Ranking 4 shapes of H₆⁵⁺

Shape I: Sites 1–6 are fixed in the xy plane at (0,1), (1,0), (1,2), (3,0), (4,1) and (6,1), with x in units of 0.55 and y in units of 0.55√3.
Shape II: Sites 1–6 are fixed in the xy plane at (0,0), (1,1), (3,1), (5,1), (6,2) and (7,1), with x in units of 0.55 and y in units of 0.55√3.
Shape III: Sites 1–6 are fixed in the xy plane at (0,0), (1,1), (3,1), (4,0), (4,2) and (5,1), with x in units of 0.55 and y in units of 0.55√3.
Shape IV: Sites 1–6 are fixed in the xy plane at (0,1), (1,0), (1,2), (2,1), (2,3) and (3,2), with x in units of 0.55 and y in units of 0.55√3.
Each site holds a proton. An electron in ℝ³ has H = −½Δ − Σ Zᵢ/rᵢ in atomic units, Zᵢ being the 6 charges and rᵢ its distances to them. How do I, II, III and IV rank by the ground energy E, and by E + U with the nuclear repulsion U?

Bounds are rounded outwards (lower ones down, upper ones up). Differences and the percentage come from the printed bounds.

First, each one's point group, its repulsion, and the upper bound from an atomic orbital exp(−Zᵢrᵢ) on the best site:
I (Cs): U = 5/1.1 + 5/√3.63 + 2/2.2 + 2/√8.47 + 1/3.3 is in [9.0691, 9.0692]. Site 4 feels the potential 2/1.1 + 2/1.91 + 1/2.2 ≈ 3.32, and gives E ≤ −3.31.
II (Cs): U = 6/1.1 + 2/√3.63 + 2/2.2 + 2/√8.47 + 1/3.3 + 1/√14.52 + 1/√15.73 is in [8.9181, 8.9182]. Site 4 feels the potential 3/1.1 + 1/2.2 + 1/2.91 ≈ 3.53, and gives E ≤ −3.36.
III (Cs): U = 7/1.1 + 4/√3.63 + 2/2.2 + 2/√8.47 is in [10.0593, 10.0594]. Site 3 feels the potential 4/1.1 + 1/1.91 ≈ 4.16, and gives E ≤ −3.78.
IV (C₂h): U = 9/1.1 + 3/√3.63 + 2/2.2 + 1/√8.47 is in [11.0091, 11.0092]. Site 3 is as in III.

By Lieb's monotonicity theorem, E can't fall if none of the 15 distances shrinks.
E(III) ≤ E(I): sending III's sites 1–6 to I's 6, 5, 4, 2, 3, 1 stretches R₁₄ from 2.2 to 2.91, R₁₆ from 2.91 to 3.3, R₃₅ from 1.1 to 2.2 and R₃₆ from 1.1 to 1.91.
E(IV) ≤ E(I): sending IV's sites 1–6 to I's 1, 3, 5, 2, 6, 4 stretches R₁₃ from 1.1 to 2.2, R₁₅ from 2.2 to 3.3, R₂₄ from 1.1 to 1.91, R₃₄ from 1.1 to 1.91, R₄₅ from 1.91 to 2.91 and R₅₆ from 1.1 to 1.91.
E(IV) ≤ E(II): sending IV's sites 1–6 to II's 1, 2, 4, 3, 5, 6 stretches R₁₃ from 1.1 to 2.91, R₁₄ from 1.1 to 1.91, R₁₅ from 2.2 to 3.81, R₁₆ from 1.91 to 3.97, R₂₃ from 1.91 to 2.2, R₂₆ from 2.2 to 3.3 and 1 more.

Write E = −k²/2. Relative to −½Δ + k²/2, each k/rᵢ has the eigenvalue 1/n on the nth shell of Sturmians (hydrogen orbitals with exponent k) about its site. Raising these to 1/(N+1) past shell N can only strengthen the attraction, and dropping them only weaken it, so finite matrices enclose E (Birman–Schwinger). The table has these enclosures, and how many of the 6 pairs they order.
N | I | II | III | IV | by E | by E+U | time
2 | [−4.51, −2.81] | [−4.60, −2.72] | [−4.84, −3.23] | [−5.03, −3.53] | 0 | 0 | 50 ms
4 | [−4.03, −3.80] | [−3.98, −3.58] | [−4.45, −4.24] | [−4.73, −4.58] | 5 | 5 | 80 ms
6 | [−3.987, −3.945] | [−3.901, −3.813] | [−4.417, −4.380] | [−4.701, −4.674] | 6 | 5 | 0.2 s
8 | [−3.980, −3.964] | [−3.888, −3.860] | [−4.411, −4.397] | [−4.696, −4.685] | 6 | 6 | 0.6 s
10 | [−3.9771, −3.9694] | [−3.884, −3.872] | [−4.4087, −4.4021] | [−4.6942, −4.6883] | 6 | 6 | 2.7 s

With the best bounds above, the differences in E are III − IV in [0.279, 0.293], I − III in [0.425, 0.440] and II − I in [0.085, 0.106]. So IV < III < I < II. The widest enclosure is 1.5% of the least difference between IV and II, 0.8043. The single orbitals wrongly put II below I. The differences in E + U are I − II in [0.045, 0.066], III − I in [0.550, 0.566] and IV − III in [0.657, 0.671]. So II < I < III < IV.